Density-matrix bounds for nitrosamine (H₂NNO) as N1–N2–O bends, (8e, 7o)

The model geometry is planar Cs, with these bond lengths in Å: N1–N2 1.32; N2–O 1.20; N1–H1 1.02; N1–H2 1.01. Angles: O–N2–N1 115°, H1–N1–N2 120°, H2–N1–N2 118°. Dihedral: H1–N1–N2–O 0°. From there the angle N1–N2–O is set to θ = 90°, 105°, 120°, 135°, 150°, 165° and 180°, the two arms turning rigidly in the molecular plane. At each point H is the Coulomb Hamiltonian of 8 electrons in the 7 natural orbitals of a ¹A′ CASSCF/cc-pVDZ solution, with 8 inner orbitals (8 a′) kept full. This finite model is defined by its integrals in double precision, and its lower bounds say nothing about the continuum.

Orbitals at 120° (Cs labels; main atomic weights):
1 (a″): π(N1–N2); N1 2p 79%, N2 2p 20%
2 (a′): σ(N1–N2); N2 2p 44%, N1 2p 31%
3 (a′): σ(N2–O); O 2p 47%, N2 2p 38%
4 (a″): π(N2–O); O 2p 67%, N2 2p 25%
5 (a″): π*(N1–N2, N2–O); N2 2p 53%, O 2p 32%
6 (a′): σ*(N1–N2, N2–O); N2 2s 26%, O 2p 23%, N2 2p 22%
7 (a′): σ*(N1–N2, N2–O); N2 2p 49%, N1 2p 19%

E(θ) is H's lowest singlet eigenvalue, in millihartree (mEh) from −184.840 hartree. The correlation energy will mean its depth below the restricted Hartree–Fock solution of H that is reached from Φ, the closed-shell determinant of these orbitals with most weight in that state. How do the lower bounds hold up along this path, and do MP2 or coupled cluster fall below them?

Energy bounds are rounded outwards (lower ones down, upper ones up), and MP2, CCSD and CCSD(T) energies towards E. The bounds' gaps, and the percentages that follow, come from the printed numbers.

⟨H⟩ is linear in the one- and two-electron density matrices (the moments), so its minimum under conditions that every state obeys is a lower bound, here certified in interval arithmetic. The minimizing moments are called the optimum. With annihilators a, occupations n = a†a and their total N, ⟨B†B⟩ ≥ 0 for any linear combination B of monomials aa (D), a†a† (Q) or a†a (G). For aaa (T1) or a†aa (T2), the three-electron terms cancel in ⟨B†B + BB†⟩ ≥ 0. The moments are spin-invariant, and obey the sum rules ⟨X(N − 8)⟩ = ⟨XS_z⟩ = 0 for X = 1 or a†a.

Full CI gives the trial state Ψ (¹A′), which is numerically exact, so the gaps below are the lower bounds' own slack.
θ | natural occupations | weight of Φ | correlation energy | E ≤
90° | 1.99 1.98 1.97 1.93 0.09 0.03 0.03 | 0.93 | 124 | −54.341
105° | 1.99 1.98 1.97 1.93 0.08 0.03 0.02 | 0.93 | 122 | −117.496
120° | 1.99 1.98 1.97 1.93 0.08 0.03 0.02 | 0.94 | 121 | −122.511
135° | 1.99 1.98 1.97 1.93 0.08 0.03 0.02 | 0.94 | 121 | −95.123
150° | 1.99 1.97 1.97 1.93 0.08 0.04 0.02 | 0.93 | 122 | −49.258
165° | 1.99 1.98 1.97 1.93 0.08 0.04 0.02 | 0.93 | 121 | 0.262
180° | 1.99 1.98 1.97 1.93 0.08 0.04 0.02 | 0.94 | 118 | 26.256

Lower bounds, with each gap as a share of the correlation energy:
θ | DQ | DQG | DQG+T1 | DQG+T1+T2
90° | −447 (317%) | −61.99 (6.2%) | −57.22 (2.3%) | −54.879 (0.43%)
105° | −488 (304%) | −125.04 (6.2%) | −120.30 (2.3%) | −118.011 (0.42%)
120° | −481 (296%) | −130.10 (6.3%) | −125.41 (2.4%) | −123.030 (0.43%)
135° | −451 (294%) | −103.15 (6.6%) | −98.29 (2.6%) | −95.675 (0.46%)
150° | −408 (294%) | −58.15 (7.3%) | −52.86 (3.0%) | −49.862 (0.50%)
165° | −360 (298%) | −9.69 (8.2%) | −3.77 (3.3%) | −0.365 (0.52%)
180° | −319 (293%) | 14.64 (9.8%) | 21.95 (3.6%) | 25.645 (0.52%)
mean seconds | 0.04 | 0.08 | 0.2 | 1.3

Next is the DQG optimum, uncertified. An eigenvalue is the least value of a condition's mean square over B with coefficients of norm 1 (– if above −10⁻⁵).
θ | DQG gap | largest difference from Ψ's occupations | T1 eigenvalue | T2 eigenvalue | gap closed by T1
90° | 7.649 | 0.0090 | −0.0056 | −0.0073 | 62%
105° | 7.544 | 0.0086 | −0.0059 | −0.0075 | 63%
120° | 7.589 | 0.0085 | −0.0057 | −0.0076 | 62%
135° | 8.027 | 0.0088 | −0.0049 | −0.0069 | 61%
150° | 8.892 | 0.0095 | −0.0050 | −0.0069 | 59%
165° | 9.952 | 0.011 | −0.0051 | −0.0071 | 59%
180° | 11.616 | 0.011 | −0.0055 | −0.0075 | 63%

At 120°, Ψ has the leading weights |2222000⟩ 0.936, |2220200⟩ 0.025, |2211110⟩ 0.0083 (digits are occupations of that point's natural orbitals, in order). The DQG optimum violates T1, for example on orbitals 2 [σ(N1–N2)], 3 [σ(N2–O)] and 6, 7 [σ*(N1–N2, N2–O)]. Take B₁ = a₇↑a₂↓a₂↑ and B₂ = a₆↑a₃↑a₂↓ (braces are anticommutators).
rounded mean of | Ψ | DQG
{B₁†, B₁} = n₂↑n₂↓n₇↑ + (1−n₂↑)(1−n₂↓)(1−n₇↑) = 1 − n₂↑ − n₂↓ − n₇↑ + n₂↑n₂↓ + n₂↑n₇↑ + n₂↓n₇↑ | 0.0085 | 0.0117
{B₂†, B₂} = n₂↓n₃↑n₆↑ + (1−n₂↓)(1−n₃↑)(1−n₆↑) | 0.0049 | 0.0003
{B₁†, B₂} = −[n₂↓ + (1−n₂↓)]a†₂↑a†₇↑a₆↑a₃↑ = −a†₂↑a†₇↑a₆↑a₃↑ | 0.0056 | 0.0053
In the last column the cross term's size exceeds the Cauchy–Schwarz limit √(0.0117×0.0003) = 0.0019. For B = B₁ − 2B₂, ⟨B†B + BB†⟩ = 0.0117 + 4×0.0003 − 4×0.0053 = −0.0083, against 0.0057 in Ψ. Alone, this 2×2 block gives E ≥ −129.90, closing 2.6% of the gap.

That optimum also violates T2, for example on orbitals 2 [σ(N1–N2)], 3 [σ(N2–O)], 4 [π(N2–O)], 5 [π*(N1–N2, N2–O)] and 6 [σ*(N1–N2, N2–O)]. Take B₁ = a†₄↓a₃↑a₂↓ and B₂ = a†₅↓a₆↑a₂↓.
rounded mean of | Ψ | DQG
{B₁†, B₁} = n₂↓n₃↑(1−n₄↓) + (1−n₂↓)(1−n₃↑)n₄↓ = n₄↓ + n₂↓n₃↑ − n₂↓n₄↓ − n₃↑n₄↓ | 0.0302 | 0.0330
{B₂†, B₂} = n₂↓(1−n₅↓)n₆↑ + (1−n₂↓)n₅↓(1−n₆↑) | 0.0074 | 0.0002
{B₁†, B₂} = [n₂↓ + (1−n₂↓)]a†₃↑a†₅↓a₆↑a₄↓ = a†₃↑a†₅↓a₆↑a₄↓ | 0.0084 | 0.0093
In the last column the cross term's size exceeds the Cauchy–Schwarz limit √(0.0330×0.0002) = 0.0026. For B = B₁ − 3B₂, ⟨B†B + BB†⟩ = 0.0330 + 9×0.0002 − 6×0.0093 = −0.0210, against 0.0464 in Ψ. Alone, this 2×2 block gives E ≥ −130.05, closing 0.7% of the gap.

At 180°, where the DQG gap is largest in mEh, Ψ has the leading weights |2222000⟩ 0.936, |2220200⟩ 0.024, |2211110⟩ 0.011. The DQG optimum violates T1, for example on orbitals 3 [σ(N1–N2, N2–O)] and 6, 7 [σ*(N1–N2, N2–O)]. For B = a₇↑a₆↑a₃↑, {B†, B} = n₃↑n₆↑n₇↑ + (1−n₃↑)(1−n₆↑)(1−n₇↑) = 1 − n₃↑ − n₆↑ − n₇↑ + n₃↑n₆↑ + n₃↑n₇↑ + n₆↑n₇↑ has the mean 0.0004 in Ψ, but −0.0013 in that optimum. Alone, this inequality gives E ≥ 14.80, closing 1.4% of the gap.

That optimum also violates T2, for example on orbitals 3 [σ(N1–N2, N2–O)] and 6, 7 [σ*(N1–N2, N2–O)]. Take B₁ = a†₃↓a₇↑a₆↑ and B₂ = a†₆↓a₇↑a₃↑.
rounded mean of | Ψ | DQG
{B₁†, B₁} = (1−n₃↓)n₆↑n₇↑ + n₃↓(1−n₆↑)(1−n₇↑) = n₃↓ − n₃↓n₆↑ − n₃↓n₇↑ + n₆↑n₇↑ | 0.9654 | 0.9681
{B₂†, B₂} = n₃↑(1−n₆↓)n₇↑ + (1−n₃↑)n₆↓(1−n₇↑) | 0.0055 | 0.0043
{B₁†, B₂} = −[n₇↑ + (1−n₇↑)]a†₆↑a†₆↓a₃↓a₃↑ = −a†₆↑a†₆↓a₃↓a₃↑ | 0.0589 | 0.0710
In the last column the cross term's size exceeds the Cauchy–Schwarz limit √(0.9681×0.0043) = 0.0645. For B = B₁ − 11B₂, ⟨B†B + BB†⟩ = 0.9681 + 121×0.0043 − 22×0.0710 = −0.0736, against 0.3351 in Ψ. Alone, this 2×2 block gives E ≥ 14.69, closing 0.4% of the gap.

MP2, CCSD (iterated from the CISD amplitudes) and CCSD(T) are floating-point values for the same H, on the restricted Hartree–Fock solution that Φ relaxes to.
θ | HOMO–LUMO gap (hartree) | MP2 | CCSD | CCSD(T)
90° | 0.63 | −34.4 | −51.6 | −53.42
105° | 0.66 | −97.8 | −114.9 | −116.66
120° | 0.68 | −102.6 | −119.9 | −121.71
135° | 0.69 | −74.7 | −92.5 | −94.31
150° | 0.70 | −28.0 | −46.6 | −48.41
165° | 0.71 | 21.9 | 2.9 | 1.13
180° | 0.71 | 47.4 | 28.7 | 27.10
All the values shown lie above the upper bounds, and so above E.

One point's lower bound and another's upper bound enclose E(180°) − E(120°), which the trial energies put at 148.767.
conditions | at least | at most | width over that
DQG | 14.64 − (−122.511) = 137.151 | 26.256 − (−130.10) = 156.356 | 13%
DQG+T1 | 21.95 − (−122.511) = 144.461 | 26.256 − (−125.41) = 151.666 | 4.8%
DQG+T1+T2 | 25.645 − (−122.511) = 148.156 | 26.256 − (−123.030) = 149.286 | 0.76%
DQG+T1 proves that 120° is the lowest of these points in this orbital space, whereas DQG cannot rule out 105°.